Frustrating spins 2 on an offset stack of two triangles

All 6 sites have spin s = 2. H = Σ J Sᵢ·Sⱼ over 9 bonds:
J = 3 on 2–4, 3–5
J = 1 on 1–2, 2–3, 4–5, 5–6
J = x on 1–3, 3–4, 4–6
As x rises from 0, bound the first point x* at which the ground state's total spin changes.

Bounds are rounded outwards (lower ones down, upper ones up), and the intercepts and slopes of the states' lines are rounded up. Percentages come from the printed bounds.

Write H = A + xB. For x ≤ 0, Lieb–Mattis applies to the sublattices {1,3,4,6} and {2,5}, of spins 4×2 = 8 and 2×2 = 4, so S = 4. Let E be the lowest energy with S = 4, and F that of the other 12 sectors. Certified diagonalization (<0.1 s) gives, at x = 0:
S | multiplets | energy ≥ | slope ⟨B⟩ ≤
0 | 65 | −42.492 | 1.132
1 | 180 | −43.679 | 3.284
2 | 260 | −45.004 | 5.606
3 | 295 | −46.340 | 8.090
4 | 285 | −47.660 | 10.708
5 | 240 | −42.409 | 10.241
6 | 180 | −35.828 | 9.855
7 | 120 | −27.696 | 9.734
The 5 sectors left out have energy ≥ −17.848.

Split B into solvable pieces, with S(…) summing spins:
  0.5 S₃·S(1,4) ≥ −0.5×2×(4 + 1) = −5; likewise S₄·S(3,6)
  0.5 S₁·S₃ ≥ −0.5×2×(2 + 1) = −3; likewise S₄·S₆
Pairs in several pieces get their full J: 2×0.5 = 1 on 1–3, 3–4 (and pairs equivalent by symmetry). So B ≥ −2×5 − 2×3 = −16. By Weyl, F ≥ −46.34 − 16x while E's state at x = 0 gives E ≤ −47.659 + 10.708x, so x* ≥ 1.319/26.708 ≥ 0.0493.

E and F are concave, so they lie above their chords and below their states' lines ⟨A⟩ + x⟨B⟩. The spin holds while one of E's lines is under F's chords, and has changed once one of F's lines is under E's chords. A coarse scan first finds the spin changed at x = 0.5, so start there.
x = 0.5: E ≥ −42.553 with line −47.295 + 9.487x, and F ≥ −43.301 (S = 0) with line −40.84 − 4.918x.
  −47.659 + 10.708x minus F's chord is −1.319 at 0 and 0.996 at 0.5, so x* ≥ 0.5×1.319/2.315 ≥ 0.28.
  −40.84 − 4.918x minus E's chord is 6.82 at 0 and −0.746 at 0.5, so x* ≤ 0.5×6.82/7.566 ≤ 0.46.
x = 0.4: E ≥ −43.522 with line −47.467 + 9.866x, and F ≥ −43.498 (S = 3) with line −45.839 + 5.856x.
  [0, 0.4] is safe: at worst, at 0.4, −43.520 < −43.498.
  −47.467 + 9.866x minus F's chord is −0.0226 at 0.4 and 0.767 at 0.5, so x* ≥ 0.4 + 0.1×0.0226/0.7896 ≥ 0.4028.
  −45.839 + 5.856x minus E's chord is 0.0254 at 0.4 and −0.358 at 0.5, so x* ≤ 0.4 + 0.1×0.0254/0.3834 ≤ 0.4067.
x = 0.409: E ≥ −43.4325 with line −47.4554 + 9.8363x, and F ≥ −43.4448 (S = 3) with line −45.8104 + 5.7841x.
  −47.4554 + 9.8363x minus F's chord is −0.02288 at 0.4 and 0.0124467 at 0.409, so x* ≥ 0.4 + 0.009×0.02288/0.0353267 ≥ 0.4058.
  −45.8104 + 5.7841x minus E's chord is 0.02524 at 0.4 and −0.0122031 at 0.409, so x* ≤ 0.4 + 0.009×0.02524/0.0374431 ≤ 0.4061.

So 0.4058 ≤ x* ≤ 0.4061. The width is 0.074% of the lower end, and Weyl's bound reached 12% of that end. To first order in x, S = 3 would cross at (−46.34 + 47.66)/(10.708 − 8.09) ≈ 0.504. Classical spins start to cant near 0.434. Further diagonalization finds a ground state with S = 3 at x = 0.407; S = 0 at x = 0.5, 1, 1.5, 2, 3, 5 and 10.